Handy–Bessis bounds for a symmetric top in the potential −2 cos²θ − 3 cos³θ − 20 cos⁶θ, with M = 3 and K = 1

A symmetric top, whose axis is at an angle θ to a field, has H = J² + V with V = −2 cos²θ − 3 cos³θ − 20 cos⁶θ. Energies are in units of the rotational constant B, and leave out the constant (A − B)K². The angular momentum is M = 3 about the field and K = 1 about the axis, and J is not truncated. Bound the lowest level of this sector, E₀.

Bounds, including derived ones, are rounded outwards (lower ones down, upper ones up). Widths and widening factors come from the printed numbers, and keep two significant digits.

Let z = cos θ, with a prime for d/dz. The lowest state has no node, so μₜ = ∫zᵗ Gψ dz, with G = (1 − z) (1 + z)², are the moments of a positive measure. For a test function Gh, (H − E)Gh = GR with
  R = (z² − 1)h″ + (8z − 2)h′ + (−20z⁶ − 3z³ − 2z² + 12 − E)h.
At E = E₀, ∫GRψ dz = 0. Taking h = zᵗ gives
  −20μₜ₊₆ − 3μₜ₊₃ − 2μₜ₊₂ + [(t + 3)(t + 4) − E]μₜ − 2tμₜ₋₁ − t(t − 1)μₜ₋₂ = 0
With μ₀ = 1, in terms of E, μ₁, μ₂, μ₃, μ₄ and μ₅,
  μ₆ = 0.6 − 0.05E − 0.1μ₂ − 0.15μ₃
  μ₇ = −0.1 + μ₁ − 0.05Eμ₁ − 0.1μ₃ − 0.15μ₄
  μ₈ = −0.1 − 0.2μ₁ + 1.5μ₂ − 0.05Eμ₂ − 0.1μ₄ − 0.15μ₅
  μ₉ = (−36 + 3E − 120μ₁ − 114μ₂ + 849μ₃ − 20Eμ₃ − 40μ₅)/400

Their Hankel matrix must be positive, also when weighted by 1 − z². For instance,
  μ₄μ₆ − μ₅² = 0.6μ₄ − 0.05Eμ₄ − 0.1μ₂μ₄ − 0.15μ₃μ₄ − μ₅² ≥ 0
Where that fails, some h has R > 0, which the integral above forbids at E₀. At E = 9.5,
  h = z⁶ − 0.3z⁴ + 0.2z³ + 0.3z² + 0.08z + 0.34
  h′ = 6z⁵ − 1.2z³ + 0.6z² + 0.6z + 0.08
  h″ = 30z⁴ − 3.6z² + 1.2z + 0.6
  R = −20z¹² + 6z¹⁰ − 7z⁹ − 8z⁸ − 0.7z⁷ + 73.7z⁶ − 13.3z⁵ − 44.79z⁴ + 7.72z³ + 7.87z² − 1.56z + 0.09
R is positive for −1 < z < 1, with minimum 0.016 at z ≈ 0.0957. As h > 0 too, the local energy E + R/h exceeds E, and E₀ > 9.5 (Barta).
At E = 10.07,
  h = z⁸ − 0.4z⁶ + 0.3z⁵ + 0.4z⁴ + 0.2z³ + 0.3z² + 0.25z + 0.589
  h′ = 8z⁷ − 2.4z⁵ + 1.5z⁴ + 1.6z³ + 0.6z² + 0.6z + 0.25
  h″ = 56z⁶ − 12z⁴ + 6z³ + 4.8z² + 1.2z + 0.6
  R = −20z¹⁴ + 8z¹² − 9z¹¹ − 10z¹⁰ − 2.8z⁹ + 115.83z⁸ − 22.8z⁷ − 101.152z⁶ + 22.079z⁵ + 26.022z⁴ − 5.081z³ − 1.199z² + 0.0825z + 0.03677
R is positive for −1 < z < 1, with minimum 0.0019 at z ≈ 0.248. Also h > 0, so E₀ > 10.07.
At E = 13,
  h = −1
  h′ = 0
  h″ = 0
  R = 20z⁶ + 3z³ + 2z² + 1
R is positive for −1 < z < 1, with minimum 1.0 at z = 0. Here h < 0, so the local energy E + R/h is below E, and E₀ < 13.
At E = 10.25,
  h = −z⁸ − 2z⁷ − 1.3z⁴ − 1.05z³ − z² − 1.04z − 2.328
  h′ = −8z⁷ − 14z⁶ − 5.2z³ − 3.15z² − 2z − 1.04
  h″ = −56z⁶ − 84z⁵ − 15.6z² − 6.3z − 2
  R = 20z¹⁴ + 40z¹³ + 3z¹¹ + 34z¹⁰ + 25z⁹ − 101.75z⁸ − 158.8z⁷ + 136.31z⁶ + 89.1z⁵ − 54.355z⁴ − 13.8735z³ + 6.806z² + 0.16z + 0.006
R is positive for −1 < z < 1, with minimum 0.0051 at z ≈ −0.0114. Here h < 0, so the local energy E + R/h is below E, and E₀ < 10.25.
The table has the best bounds found as more moments are used, each with an exactly checked h. Diagonalization guides the search for E. The interval's width is relative to the first excitation energy in this sector, E₁ − E₀ ≈ 6.92.

moments up to | matrix size | E₀ | width | seconds
z⁶ | 4 | [−13.1, 12.1] | 3.6 | 0.03
z⁸ | 5 | [1.0, 11.5] | 1.5 | 0.03
z¹⁰ | 6 | [7.4, 10.8] | 0.49 | 0.03
z¹² | 7 | [9.6, 10.38] | 0.11 | 0.04
z¹⁴ | 8 | [10.10, 10.233] | 0.019 | 0.05
z¹⁶ | 9 | [10.175, 10.197] | 0.0032 | 0.07
z²⁰ | 11 | [10.18810, 10.18851] | 5.9×10⁻⁵ | 0.1
z²⁴ | 13 | [10.1883288, 10.1883344] | 8.1×10⁻⁷ | 0.2
z²⁸ | 15 | [10.18833186, 10.18833192] | 8.7×10⁻⁹ | 0.2

With moments up to z¹²: leaving out the matrix weighted by 1 − z² widens the interval to [−321.9, 10.39], by a factor of 430.

E₀ is concave in the coefficient of z⁶ in V, with slope ⟨z⁶⟩. The same method gives E₀ ≥ 10.015152 at −22 and E₀ ≥ 10.3477932 at −18. The chords to E₀ ≤ 10.18833192 at −20 put ⟨z⁶⟩ in [0.0797, 0.0866], and diagonalization gives 0.0830.

Perturbation theory about the free top multiplies its lowest state by 1 + h₁ + h₂ + …, with
  h₁ = (4913z + 5092z² + 3156z³ + 3200z⁴ + 880z⁵ + 4400z⁶)/17160
Its partial sums, of the terms as rounded, compare with the best bounds on E₀ as follows.

order | energy term | sum | (sum − nearer bound)/(E₁ − E₀)
0 and 1 | 6197/572 ≈ 10.83392 | 10.83392 | 0.093
2 | ≈ −0.39952 | 10.43440 | 0.036
3 | ≈ −0.16331 | 10.27109 | 0.012
4 | ≈ −0.06143 | 10.20966 | 0.0031
5 | ≈ −0.01927 | 10.19039 | 3.0×10⁻⁴
6 | ≈ −0.00401 | 10.18638 | −2.8×10⁻⁴

Let E* be the lowest level for M = 4. With test functions (1 − z)^(3/2) (1 + z)^(5/2) h,
  R = (z² − 1)h″ + (10z − 2)h′ + (−20z⁶ − 3z³ − 2z² + 20 − E)h
  −20μₜ₊₆ − 3μₜ₊₃ − 2μₜ₊₂ + [(t + 4)(t + 5) − E]μₜ − 2tμₜ₋₁ − t(t − 1)μₜ₋₂ = 0
  μ₆ = 1 − 0.05E − 0.1μ₂ − 0.15μ₃
  μ₇ = −0.1 + 1.5μ₁ − 0.05Eμ₁ − 0.1μ₃ − 0.15μ₄
  μ₈ = −0.1 − 0.2μ₁ + 2.1μ₂ − 0.05Eμ₂ − 0.1μ₄ − 0.15μ₅
At E = 18.8,
  h = z⁶ + 0.2z³ + 0.3z² + 0.15z + 0.8
  h′ = 6z⁵ + 0.6z² + 0.6z + 0.15
  h″ = 30z⁴ + 1.2z + 0.6
  R = −20z¹² − 7z⁹ − 8z⁸ − 3z⁷ + 74.6z⁶ − 13.3z⁵ − 31.05z⁴ + 4.74z³ + 4.16z² − 0.72z + 0.06
R is positive for −1 < z < 1, with minimum 0.030 at z ≈ 0.0835. Also h > 0, so E* > 18.8.
At E = 19.4,
  h = −z⁴ − 2z³ − z² − 1.3z − 7
  h′ = −4z³ − 6z² − 2z − 1.3
  h″ = −12z² − 12z − 2
  R = 20z¹⁰ + 40z⁹ + 20z⁸ + 29z⁷ + 148z⁶ + 7z⁵ − 46.7z⁴ − 41.6z³ + 15.4z² + 2.22z + 0.4
R is positive for −1 < z < 1, with minimum 0.17 at z ≈ 0.505. Here h < 0, so the local energy E + R/h is below E, and E* < 19.4.
Moments up to z²⁸ put E* in [19.08906628, 19.08906630], and E* − E₀ in [8.90073436, 8.90073444].